Adsorbed layer on the rectangular lattice, with V₁, V₂, V₃ and W

The infinite rectangular lattice consists of the integer points (x, y), with metric R² = x² + 2y². Each site has an occupation n = 0 or 1, and H = Σ V nᵢnⱼ + Σ W nᵢnⱼnₖ, counting each pair once, with couplings labelled by symmetry class. The particles model adatoms on the hollow sites of an fcc(110) face, ignoring any lower symmetry of the substrate. W acts on every image of the right triangle (0,0), (1,0), (0,1) (4 per site).

class | R² | example | pairs per site
1 | 1 | (0,0) to (1,0) | 1
2 | 2 | (0,0) to (0,1) | 1
3 | 3 | (0,0) to (1,1) | 2

Bound the least energy per site E₀ at each coverage θ from 0 to 1, for (V₁, V₂, V₃, W) = (6, 4, −6, −1), (8, 2, 1, 1), (10, 2, 1, −1), (5, −3, 5, 1), (6, 1, −1, 2), (12, 5, 3, 3), (4, 3, 3, −2), (2, 2, 1, −1), (4, −2, 1, −1) and (−12, 7, 1, 3).

With spatial averages θ = ⟨n⟩, P = ⟨nᵢnⱼ⟩ and T = ⟨nᵢnⱼnₖ⟩, the energy per site is E = V₁P₁ + V₂P₂ + 2V₃P₃ + 4WT. An inequality that holds in every state of a small cluster can be averaged over all the cluster's symmetry images. That makes it a linear constraint on these moments in any configuration, periodic or not. Below, a, b, c, … are the values on a cluster's sites, in order, and brackets give the classes of their pairs. Coexisting domains of two structures attain the chord between their points (θ, E). Kanamori's method proves a chord to be E₀ by writing E minus the chord as a sum of nonnegative terms.

For (6, 4, −6, −1), E = 6P₁ + 4P₂ − 12P₃ − 4T. A search of periodic cells suggests these structures, with moments (θ, P₁, P₂, P₃, T):
I: the empty lattice; (0, 0, 0, 0, 0); E = 0
II: particles only where x + y ≡ 0 mod 2 (2-site cell); (1/2, 0, 0, 1/2, 0); E = −6
III: the full lattice; (1, 1, 1, 1, 1); E = −6

On the pair a (0,0), b (1,1) [in class 3], L₁ = ⟨b(1−a)⟩ = θ − P₃ ≥ 0.
On the right triangle a (0,0), b (1,0), c (0,1) [ab in class 1; abc in T], L₂ = ⟨ab(1−c)⟩ = P₁ − T ≥ 0.
Chord I–II is exact, as E + 12θ = 12L₁ + 4L₂ + 2P₁ + 4P₂ ≥ 0.
On (0,0), (0,1) [in class 2], L₃ = ⟨(1−a)(1−b)⟩ = 1 − 2θ + P₂ ≥ 0.
On (0,0), (1,0) [in class 1], L₄ = ⟨(1−a)(1−b)⟩ = 1 − 2θ + P₁ ≥ 0.
Chord II–III is exact, as E + 6 = 12L₁ + 4L₂ + 4L₃ + 2L₄ ≥ 0.

So at chemical potential μ the ground state has θ = 1/2 for −12 < μ < 0. A linear program at fixed θ also bounds E₀, starting from the range that the one-site moment leaves each term alone (Fréchet's inequalities). The table gives its bound at the θ of II as larger clusters are admitted, and the gap there, relative to the 5 by which II beats a random arrangement with the same θ, which has E = −1.

θ | 1/2 | gap
each term alone (Fréchet) | −8 | 40%
plus L on ≤ 3 sites | −6 | 0

For (8, 2, 1, 1), E = 8P₁ + 2P₂ + 2P₃ + 4T. The candidates are:
I: θ = 0, E = 0
IV: particles only where 2x + y ≡ 0 mod 4 (4-site cell); (1/4, 0, 0, 0, 0); E = 0
II: θ = 1/2, E = 1
V: vacancies only where 2x + y ≡ 0 mod 4 (4-site cell); (3/4, 1/2, 1/2, 1/2, 1/4); E = 7
III: θ = 1, E = 16

Chord I–IV is exact, as E = 8P₁ + 2P₂ + 2P₃ + 4T ≥ 0.
On the rectangle a (0,0), b (1,0), c (0,1), d (1,1) [ab, cd in class 1; ac, bd in 2; ad, bc in 3], the integer N = a+b+c+d has ⟨N⟩ = 4θ and ⟨N²⟩ = 4θ + 4P₁ + 4P₂ + 4P₃, so (N−1)(N−2) ≥ 0 gives L₅ = 1 − 4θ + 2P₁ + 2P₂ + 2P₃ ≥ 0.
Chord IV–II is exact, as E − (4θ − 1) = L₅ + 6P₁ + 4T ≥ 0.
On (0,0), (1,0), (0,1) [ac in 2; bc in 3; abc in T], L₆ = ⟨c(1−a)(1−b)⟩ = θ − P₂ − P₃ + T ≥ 0.
On the sites of L₅, N = a+b+c+d has ⟨N⟩ = 4θ and ⟨N²⟩ = 4θ + 4P₁ + 4P₂ + 4P₃, so (N−2)(N−3) ≥ 0 gives L₇ = 3 − 8θ + 2P₁ + 2P₂ + 2P₃ ≥ 0.
Chord II–V is exact, as E − (24θ − 11) = 2L₄ + 4L₆ + 3L₇ ≥ 0.
On the sites of L₁, L₈ = ⟨(1−a)(1−b)⟩ = 1 − 2θ + P₃ ≥ 0.
Chord V–III is exact, as E − (36θ − 20) = 6L₃ + 8L₄ + 4L₆ + 6L₈ ≥ 0.
So θ = 1/4 for 0 < μ < 4, θ = 1/2 for 4 < μ < 24 and θ = 3/4 for 24 < μ < 36.

For (10, 2, 1, −1), E = 10P₁ + 2P₂ + 2P₃ − 4T. The candidates are:
I: θ = 0, E = 0
IV: θ = 1/4, E = 0
II: θ = 1/2, E = 1
III: θ = 1, E = 10

Chord I–IV is exact, as E = 4L₂ + 6P₁ + 2P₂ + 2P₃ ≥ 0.
Chord IV–II is exact, as E − (4θ − 1) = 4L₂ + L₅ + 4P₁ ≥ 0.
On (0,0), (1,0), (0,1) [ab in 1; ac in 2; bc in 3; abc in T], L₉ = ⟨(1−a)(1−b)(1−c)⟩ = 1 − 3θ + P₁ + P₂ + P₃ − T ≥ 0.
Chord II–III is exact, as E − (18θ − 8) = 2L₂ + 6L₄ + 2L₉ ≥ 0.
So θ = 1/4 for 0 < μ < 4 and θ = 1/2 for 4 < μ < 18. At θ = 1/2 the linear program's bound, with Fréchet's inequalities always kept, drops from 1 to 0 without L₂. No other single L matters there.

For (5, −3, 5, 1), E = 5P₁ − 3P₂ + 10P₃ + 4T. The candidates are:
I: θ = 0, E = 0
VI: particles only where x ≡ 0 mod 2 (2-site cell); (1/2, 0, 1/2, 0, 0); E = −3/2
V: θ = 3/4, E = 7
III: θ = 1, E = 16

Chord I–VI is exact, as E + 3θ = 3L₆ + 5P₁ + 13P₃ + T ≥ 0.
Chord VI–V is exact, as E − (34θ − 37/2) = 4L₄ + 4L₆ + (1/2)L₇ + 13L₈ ≥ 0.
Chord V–III is exact, as E − (36θ − 20) = L₃ + 5L₄ + 4L₆ + 14L₈ ≥ 0.
So θ = 1/2 for −3 < μ < 34 and θ = 3/4 for 34 < μ < 36.

For (6, 1, −1, 2), E = 6P₁ + P₂ − 2P₃ + 8T. The candidates are:
I: θ = 0, E = 0
II: θ = 1/2, E = −1
V: θ = 3/4, E = 9/2
III: θ = 1, E = 13

Chord I–II is exact, as E + 2θ = 2L₁ + 6P₁ + P₂ + 8T ≥ 0.
Chord II–V is exact, as E − (22θ − 12) = 3L₃ + 8L₆ + 3L₇ ≥ 0.
Chord V–III is exact, as E − (34θ − 21) = 9L₃ + 6L₄ + 8L₆ + 6L₈ ≥ 0.
So θ = 1/2 for −2 < μ < 22 and θ = 3/4 for 22 < μ < 34.

For (12, 5, 3, 3), E = 12P₁ + 5P₂ + 6P₃ + 12T. The candidates are:
I: θ = 0, E = 0
IV: θ = 1/4, E = 0
VI: θ = 1/2, E = 5/2
V: θ = 3/4, E = 29/2
III: θ = 1, E = 35

Chord I–IV is exact, as E = 12P₁ + 5P₂ + 6P₃ + 12T ≥ 0.
Chord IV–VI is exact, as E − (10θ − 5/2) = (5/2)L₅ + 7P₁ + P₃ + 12T ≥ 0.
On the rectangle a (0,0), b (1,0), c (0,1), d (1,1), add these lines, whose means follow the arrows:
  a + b + c + d → 4θ
  −2(ab + cd) → −4P₁
  −2(ac + bd) → −4P₂
  −2(ad + bc) → −4P₃
  3(abc + abd + acd + bcd) → 12T
Over 2⁴ states the least sum is 0, so L₁₀ = θ − P₁ − P₂ − P₃ + 3T ≥ 0.
Chord VI–V is exact, as E − (48θ − 43/2) = 7L₆ + (41/6)L₇ + L₈ + (5/3)L₁₀ ≥ 0.
Chord V–III is exact, as E − (82θ − 47) = 17L₃ + 12L₄ + 12L₆ + 18L₈ ≥ 0.
So θ = 1/4 for 0 < μ < 10, θ = 1/2 for 10 < μ < 48 and θ = 3/4 for 48 < μ < 82.

For (4, 3, 3, −2), E = 4P₁ + 3P₂ + 6P₃ − 8T. The candidates are:
I: θ = 0, E = 0
IV: θ = 1/4, E = 0
VI: θ = 1/2, E = 3/2
III: θ = 1, E = 5

On (0,0), (1,0), (0,1) [bc in class 3; abc in T], L₁₁ = ⟨bc(1−a)⟩ = P₃ − T ≥ 0.
Chord I–IV is exact, as E = 4L₂ + 4L₁₁ + 3P₂ + 2P₃ ≥ 0.
On the sites of L₁₀, add:
  −4(a + b + c + d) → −16θ
  4(ab + cd) → 8P₁
  4(ac + bd) → 8P₂
  4(ad + bc) → 8P₃
  −3(abc + abd + acd + bcd) → −12T
Over 2⁴ states the least sum is −4, so L₁₂ = 1 − 4θ + 2P₁ + 2P₂ + 2P₃ − 3T ≥ 0.
Chord IV–VI is exact, as E − (6θ − 3/2) = (1/2)L₂ + 3L₁₁ + (3/2)L₁₂ + (1/2)P₁ ≥ 0.
Chord VI–III is exact, as E − (7θ − 2) = (1/2)L₂ + (1/2)L₄ + 3L₁₁ + (3/2)L₁₂ ≥ 0.
So θ = 1/4 for 0 < μ < 6 and θ = 1/2 for 6 < μ < 7. At θ = 1/2 the linear program's bound drops from 3/2 to 5/6 without L₁₁ and 1 without L₁₂. No other single L matters there.

For (2, 2, 1, −1), E = 2P₁ + 2P₂ + 2P₃ − 4T. The candidates are:
I: θ = 0, E = 0
IV: θ = 1/4, E = 0
III: θ = 1, E = 2

Chord I–IV is exact, as E = 2L₂ + 2L₁₁ + 2P₂ ≥ 0.
On (0,0), (1,0), (0,1) [ac in class 2; abc in T], L₁₃ = ⟨ac(1−b)⟩ = P₂ − T ≥ 0.
Chord IV–III is exact, as E − ((8/3)θ − 2/3) = (2/3)L₂ + (2/3)L₁₁ + (2/3)L₁₂ + (2/3)L₁₃ ≥ 0.
So θ = 1/4 for 0 < μ < 8/3.

For (4, −2, 1, −1), E = 4P₁ − 2P₂ + 2P₃ − 4T. The candidates are:
I: θ = 0, E = 0
VI: θ = 1/2, E = −1
III: θ = 1, E = 0

Chord I–VI is exact, as E + 2θ = 4L₂ + 2L₆ + 2L₁₁ + 2P₃ ≥ 0.
Chord VI–III is exact, as E − (2θ − 2) = 2L₂ + 2L₄ + 2L₆ + 4L₁₁ ≥ 0.
So θ = 1/2 for −2 < μ < 2.

For (−12, 7, 1, 3), E = −12P₁ + 7P₂ + 2P₃ + 12T. The candidates are:
I: θ = 0, E = 0
VII: particles only where y ≡ 0 mod 2 (2-site cell); (1/2, 1/2, 0, 0, 0); E = −6
III: θ = 1, E = 9

Chord I–VII is exact, as E + 12θ = 12L₁₀ + 14L₁₁ + 10L₁₃ + 9P₂ ≥ 0.
On (0,0), (1,0), (0,1) [ab in 1; ac in 2; abc in T], L₁₄ = ⟨a(1−b)(1−c)⟩ = θ − P₁ − P₂ + T ≥ 0.
Chord VII–III is exact, as E − (30θ − 21) = 19L₃ + 2L₈ + 12L₁₄ ≥ 0.
So θ = 1/2 for −12 < μ < 30.

The searches whose results were kept took 0.5 s.